Sums of squares for the gap of an AKLT chain with biaxial anisotropy

On an infinite chain with the Cartesian spin-1 states |x⟩, |y⟩, |z⟩, Ω has amplitudes ⋯A(s₁)A(s₂)⋯, where
A(x) = [[0,1], [1,0]]
A(y) = [[0,2], [−2,0]]
A(z) = [[4,0], [0,−4]]
In H = Σhᵢ, each h projects 2 adjacent sites on the kernel of their density matrix in Ω. Bound the bulk gap Δ.

All bounds are rounded outwards (lower ones down, upper ones up). The percentage width comes from the printed bounds, as does the factor after “at least”, which is rounded down.

The entries of A(s₁)A(s₂) give the 2-site states that occur in Ω:
(1,1): |xx⟩ − 2|xy⟩ + 2|yx⟩ − 4|yy⟩ + 16|zz⟩
(1,2): −4|xz⟩ − 8|yz⟩ + 4|zx⟩ + 8|zy⟩
(2,1): 4|xz⟩ − 8|yz⟩ − 4|zx⟩ + 8|zy⟩
(2,2): |xx⟩ + 2|xy⟩ − 2|yx⟩ − 4|yy⟩ + 16|zz⟩
They span 4 of 9 dimensions. Products of length 2 span all 2×2 matrices and 3 sites have exactly 4 zero-energy states. So on any longer stretch those differ only by their end indices, and Ω is the infinite chain's only one. The range of h, split into the parts P that it does not mix, is the orthogonal complement, spanned by these orthogonal vectors (squared norms in brackets):
P₁: φ₁ = 4|xx⟩ + |yy⟩ (17); φ₂ = 16|xx⟩ − 64|yy⟩ − 17|zz⟩ (4641)
P₂: φ₃ = |xy⟩ + |yx⟩ (2)
P₃: φ₄ = |xz⟩ + |zx⟩ (2)
P₄: φ₅ = |yz⟩ + |zy⟩ (2)

The transfer map E(X) = ΣA(s)XA(s)ᵀ is [[16,5], [5,16]] on X₁₁,X₂₂ and [[−16,−3], [−3,−16]] on X₁₂,X₂₁. From (x + 19)(x + 13)(x − 11)(x − 21) = 0 its top eigenvalue is λ = 21, with left eigenvector L = diag(1, 1) and right R = diag(1, 1). The next in modulus is −19, so the correlation length is 9.99.

Upper bound. Superpose, with phases zˣ = e^(ikx), the states in which site x has B in place of A, where B(x) = 0, B(y) = e₁₁, B(z) = e₁₂ − e₂₁ in matrix units eᵢⱼ. A term of H feels only the copies with B under it, and each φ contributes:
φ | N = ⟨φ|BA + zAB⟩ | tr(N†LNR)/‖φ‖²
φ₁ | 2e₁₂ − 2ze₂₁ | 8/17
φ₂ | (−60−68z)e₁₂ + (68+60z)e₂₁ | 16448/4641 + (320/91) cos k
φ₃ | e₁₂ + ze₂₁ | 1
φ₄ | (1−z)e₁₁ + (−1+z)e₂₂ | 2 − 2 cos k
φ₅ | (2+2z)e₁₁ + (−2−2z)e₂₂ | 8 + 8 cos k
The sum 4099/273 + (866/91) cos k, over λ²tr(LR) = 882, is the energy per site: 0.006234 at k = π. Copies 0,1,2,3 sites apart overlap by 1/14, −8/147, 22/441, −328/7203, and the Fourier sum of all overlaps is the squared norm per site, 5/4. So Δ ≤ 0.00499. The single mode Σₓe^(ikx)(Oₓ − ⟨O⟩)Ω with O = |z⟩⟨y| and k = π gives 0.0168. Optimizing B on 1, 2, 3, 4, 5 sites (8, 24, 72, 216, 648 parameters, 2 s) gives Δ ≤ 0.00499, 0.00499, 0.00499, 0.00499, 0.00499 at k = π.

A short certificate, checked exactly, is M = 0.5{h₁,h₂} + 0.5{h₂,h₃} + {h₁,h₃} + ΣᵢΣ_P aᵢ(P) Pᵢ ≥ 0, where h = ΣP:
P | a₁, a₂, a₃ | 1 − Σa
P₁, P₂, P₃ | 0.25, 0.5, 0.248 | 0.002
P₄ | 0.15, 0.696, 0.152 | 0.002
The anticommutators have total weight 1 at each distance up to 2, as in H², and farther terms commute and have products ≥ 0. So the translates of M add up to at most H² − 0.002H, and Δ ≥ 0.002.

Lower bounds. Let εₘ be the least nonzero level of m consecutive terms with open ends. Terms more than 1 apart commute, so their products are ≥ 0, and ‖h‖ ≤ 1. Squaring the block and adding its translates, as Knabe did, then gives Δ ≥ (mεₘ − 1)/(m − 1), which no length below makes positive. More flexibly, a semidefinite program makes Σᵢⱼhᵢhⱼ/(m − |i − j|) − γΣhᵢ/m + Y⊗1 − 1⊗Y ≥ 0 on the block, where Y acts on the excited states of m − 1 terms, within each class of strings that they connect. Over all translates Y cancels and only distant products are missing, so H² ≥ γH and Δ ≥ γ.
m | largest matrix | εₘ ≥ | unknowns in Y | γ | seconds
2 | 7 | 1/2 | 6 | none | 0.01
3 | 21 | 0.2946 | 78 | 0.00255 | 0.05
4 | 61 | 0.1939 | 780 | 0.00368 | 0.3
5 | 183 | 0.1376 | 7260 | 0.00425 | 60

What mattered at m = 4. Each version of that inequality is limited by a worst block state (uncertified), whose products at distance 0, 1, … add up to about the best γ, in units of its energy. With Y = 0 it has 14, 36, 36, 14% of its energy on successive terms, whereas Y forces equal shares.
version | % of its energy in the leading parts of h | products by distance | γ
Y = 0 | P₃: 70, P₂: 29, P₁: 1, the rest: <1 | 1.000, −1.075, ≈0, ≈0 | none
no products beyond distance 1 | P₃: 71, P₂: 28, P₁: 1 | 1.0000, −0.9963 | 0.00367
full | P₃: 71, P₂: 28, P₁: 1 | 1.0000, −0.9963, ≈0, ≈0 | 0.00368
The best trial state puts 9, 18, 73, <1% of its energy in P₁, P₂, P₃, P₄.

So 0.00425 ≤ Δ ≤ 0.00499, a width of 15% of the upper bound. The level ε₅ exceeds Δ by a factor of at least 27. A ring of 9 sites has gap 0.0651 (uncertified), but these bounds are for the infinite chain.